The hyperfine ground state of a metal ion with 9 nuclei

A spin 1, S₁, has H = Σ A S₁·I (model values, MHz) with 1 × ⁵⁹Co (I = 7/2, A = 20), 4 × ³¹P (I = 1/2, A = 5) and 4 × ¹⁴N (I = 1, A = −4). Bound the lowest energy E₀.

Bounds are rounded outwards (lower ones down, upper ones up), term by term in the sums for δ. Errors come from the printed bounds.

E₀ is at least the sum of the minima of H's parts, and for spins a ≤ b a dot product lies between −a(b+1) and ab. Nucleus by nucleus, E₀ ≥ −20×1×(7/2 + 1) − 4×5×(1/2)×(1 + 1) − 4×4×1×1 = −126.

Call the groups' total spins S₂ to S₄. A star of bonds has no sign problem, so by Perron–Frobenius the ground state has each at its largest size, K = 7/2 for S₂, 4×1/2 = 2 for S₃ and 4×1 = 4 for S₄. Lieb–Mattis gives its total spin, S = |7/2 + 2 − 4 − 1| = 1/2. The collinear state gives E₀ ≤ −1×(20×7/2 + 5×2 + 4×4) = −96, and group by group E₀ ≥ −20×1×(7/2 + 1) − 5×1×(2 + 1) − 4×1×4 = −121.

Slice the couplings into nested layers, each with one coupling to a sum of spins S(…):
  15 S₁·S₂ ≥ −15×1×(7/2 + 1) = −67.5
  5 S₁·S(2,3) ≥ −5×1×(11/2 + 1) = −32.5
  −4 S₁·S₄ ≥ −4×1×4 = −16
So E₀ ≥ −116.

The negative couplings give at least −16, and the positive ones can be treated better. Split S₁ into 2 spins 1/2, and minimize each alone. For spin 1/2 and A > 0 the ground state has every group up and the central spin down, mixed with single flip-flops. Its energy is −ΣAK/2 − δ, where the secular equation reads δ = Σ A²K/(2ΣAK + 2δ − A). Here 2ΣAK = 160 and A²K = 20²×7/2 = 1400, 5²×2 = 50. The right side falls with δ, so upper and lower bounds alternate, starting from half the largest A:
  δ ≤ 10 gives δ ≥ 1400/160 + 50/175 ≥ 8.75 + 0.285 = 9.035
  δ ≥ 9.035 gives δ ≤ 1400/158.07 + 50/173.07 ≤ 8.857 + 0.289 = 9.146
  δ ≤ 9.146 gives δ ≥ 1400/158.292 + 50/173.292 ≥ 8.8444 + 0.2885 = 9.1329
  δ ≥ 9.1329 gives δ ≤ 1400/158.2658 + 50/173.2658 ≤ 8.8459 + 0.2886 = 9.1345
So E₀ ≥ −16 − 2×(160/4 + 9.1345) = −114.269.

From above, couple spins of sizes a and b to c (a ⊗ b → c), step by step. In a coupled state Sᵢ acts as gᵢS(X) (projection theorem), with g = 1 at first. Joining X to Y adds the energy G times the product S(X)·S(Y), where G = Σ A gᵢgⱼ over the bonds between them:
  S₁ with S₂, 1 ⊗ 7/2 → 5/2: product (8.75 − 2 − 15.75)/2 = −4.5, G = 20, energy −90; g scales by (2 − 4.5)/8.75 = −2/7 and 9/7.
  S(1,2) with S₃, 5/2 ⊗ 2 → 9/2: product (24.75 − 8.75 − 6)/2 = 5, G = 5×(−2/7) = −10/7, energy −50/7; g scales by (8.75 + 5)/24.75 = 5/9 and 4/9.
  S(1,2,3) with S₄, 9/2 ⊗ 4 → 1/2: product (0.75 − 24.75 − 20)/2 = −22, G = −4×(−10/63) = 40/63, energy −880/63.
So E₀ ≤ −90 − 50/7 − 880/63 = −1000/9, with S = 1/2.

Diagonalizing 106 states certifies −113.44 ≤ E₀ ≤ −113.43 MHz. Measured from the upper end, and relative to the 17.43 that it gains below the collinear state, the errors are 72% for nuclei, 43% for groups, 15% for layers, 4.8% for δ and 13% for the coupled state. At total Sᶻ = 1/2, ⟨Sᶻ⟩ ≈ −0.308 for S₁, 1.254 for S₂, 0.874 for S₃ and −1.320 for S₄.